Closed-form bounds for a 14-site piece of the square lattice in the Hubbard model

The sites, with one orbital each, lie on a square grid:

 1   2
 3   4   5   6   7
 8   9  10  11  12
13  14

The 19 nearest-neighbour bonds are 1–2, 3–4–5–6–7, 8–9–10–11–12, 13–14, 1–3, 2–4, 3–8, 4–9, 5–10, 6–11, 7–12, 8–13 and 9–14. The Hamiltonian is H = −t Σ hᵢⱼ + U Σ nᵢ↑nᵢ↓, where hᵢⱼ = Σσ (c†ᵢσ cⱼσ + h.c.) hops along a bond. Here t = 1 and U = 3, so energies are in units of t.

We bracket E₀, the lowest energy of this finite lattice model with 14 electrons, from the bond graph and its spectrum. Working figures are rounded, while bounds come from interval arithmetic.

Bounds are rounded outwards (lower ones down, upper ones up), and working figures to the nearest. Gaps and percentages come from the printed bounds, and a percentage after “at least” is rounded down.

The graph is bipartite, with the seven sites 1, 4, 6, 8, 10, 12 and 14 on one sublattice and seven on the other, so by Lieb's theorem the ground state has spin 0. Its adjacency matrix A has no zero eigenvalues, and the eigenvalues are ±x, where y = x² solves y⁷ − 19y⁶ + 123y⁵ − 333y⁴ + 374y³ − 151y² + 23y − 1 = 0. So x = 2.9655, 2.2782, 1.6889, 1.2496, 0.5494, 0.4778 and 0.2672. Dropping the repulsion gives E₀ ≥ −2Σx ≥ −18.954.

At half filling the repulsion equals 1.5Σ(nᵢ − 1)². Give each site all of its repulsion and half of each hop. Its d neighbours act as one orbital with hopping √d/2, so that star's lowest energy is 0.75 − √(0.5625 + d). With six of degree 2, six of degree 3 and two of degree 4, E₀ ≥ −6×0.8508 − 6×1.1375 − 2×1.3861 = −14.7020.

Langer and Mattis's bound splits H − 10.5 by spin, into two copies of Tσ + 0.75Σsᵢ(nᵢσ − ½), where Tσ is one spin's hopping and sᵢ = 2nᵢ,−σ − 1 = ±1 is conserved. With s the diagonal matrix of those signs, each is at least −½tr√(A² + 0.5625 − 0.75(As + sA)). Changing sign on one sublattice reverses only the last term, so by concavity it can be dropped:
E₀ ≥ 10.5 − tr√(A² + 0.5625) ≈ 10.5 − 2(3.0589 + 2.3985 + 1.8479 + 1.4574 + 0.9297 + 0.8893 + 0.7962) = −12.2558, and the certified bound is E₀ ≥ −12.256.

Counting closed walks avoids the eigenvalues. From tr A² = 38, Jensen's inequality gives E₀ ≥ 10.5 − 14√(19/7 + 0.5625) ≥ −14.843. The graph has 19 bonds, 36 two-bond paths, 70 three-bond paths, 14 three-armed stars, six 4-cycles, 24 tailed 4-cycles and five 6-cycles, so tr A⁴ = 2×19 + 4×36 + 8×6 = 230 and tr A⁶ = 2×19 + 12×36 + 6×70 + 12×14 + 48×6 + 12×24 + 12×5 = 1694. The Gauss rule with these moments of y = x² has nodes at the roots of 37y² − 312y + 239, 0.852 and 7.580, with weights 10.125 and 3.875. It can only overestimate √(y + 0.5625), whose fourth derivative is negative, so E₀ ≥ −12.600, which recovers 87% of the 2.587 that Jensen lost.

For upper bounds, let the two spins fill the negative levels of −A with opposite staggered potentials ±Δ. At Δ = 1, with ω = √(x² + Δ²), each eigenvalue ±x contributes −x²/ω to the hopping energy and Δ/ω to the total staggered moment.

x | eigenvalues | ω | x²/ω | Δ/ω
2.9655 | 2 | 3.130 | 2.810 | 0.319
2.2782 | 2 | 2.488 | 2.086 | 0.402
1.6889 | 2 | 1.963 | 1.453 | 0.509
1.2496 | 2 | 1.600 | 0.976 | 0.625
0.5494 | 2 | 1.141 | 0.265 | 0.876
0.4778 | 2 | 1.108 | 0.206 | 0.903
0.2672 | 2 | 1.035 | 0.069 | 0.966

The hopping energy is −15.730, and the moment per site is m = 0.6571. Each site's double occupancy is (1 − mᵢ²)/4, and uneven moments only lower the total, so this spin-density wave's repulsion is at most 10.5(1 − m²) ≈ 5.966, and E₀ ≤ −9.764. A self-consistent unrestricted determinant reaches −9.784, with |n↑ − n↓| = 0.71 (2, 14), 0.70 (1, 7, 12, 13), 0.63 (6, 11), 0.62 (3, 8), 0.61 (5, 10) and 0.57 (4, 9) on the sites in brackets.

The free determinant Φ can also be mixed with Σ(nᵢ↑ − ½)(nᵢ↓ − ½)Φ. Φ's bond orders pᵢⱼ = (sign A)ᵢⱼ are 0.728 (1–2), 0.435 (1–3), 0.426 (2–4), 0.284 (3–4), 0.731 (3–8), 0.424 (4–5), 0.528 (4–9), 0.697 (5–6), 0.327 (5–10), 0.481 (6–7), 0.249 (6–11) and 0.691 (7–12) up to symmetry. Before rounding, they have Σp⁴ = 2.1964 over all pairs and Σp³ = 3.1068 over bonds. By Wick's theorem the new state has norm² v = (14 + 2×2.1964)/16 = 1.1496, and lies (18.9532 + 2×3.1068)/(4v) = 5.4729 above Φ. This two-state mixture has about −8.4532 + 2.73645 − √(2.73645² + 9v), and gives E₀ ≤ −9.939.

A product of singlets puts the two-electron ground state on 1–3, 2–4, 5–10, 6–11, 7–12, 8–13 and 9–14 (1.5 − √6.25 = −1.0000 each). The other 12 bonds average to zero, so E₀ ≤ −7.000.

With the two-state mixture, −12.256 ≤ E₀ ≤ −9.939, a gap of 23% of that state's binding energy from separate sites. A matrix-product state of bond dimension 200 reaches −10.860, so at least 39% of that gap is on the upper side. Redoing the closed-form constructions at other U, with Δ retuned (to 0, the free determinant, for U ≤ 1), gives:

U | E₀ ≥ | ≤ spin-density wave | ≤ two-state mixture | ≤ product of singlets | gap to the best of these
0.5 | −17.353 | −17.203 | −17.255 | −12.358 | 0.57%
1 | −16.017 | −15.453 | −15.655 | −10.930 | 2.3%
2 | −13.897 | −12.155 | −12.693 | −8.652 | 9.5%
4 | −10.931 | −8.040 | −7.304 | −5.798 | 36%
8 | −7.466 | −4.523 | 2.780 | −3.304 | 65%
16 | −4.381 | −2.344 | 22.412 | −1.723 | 87%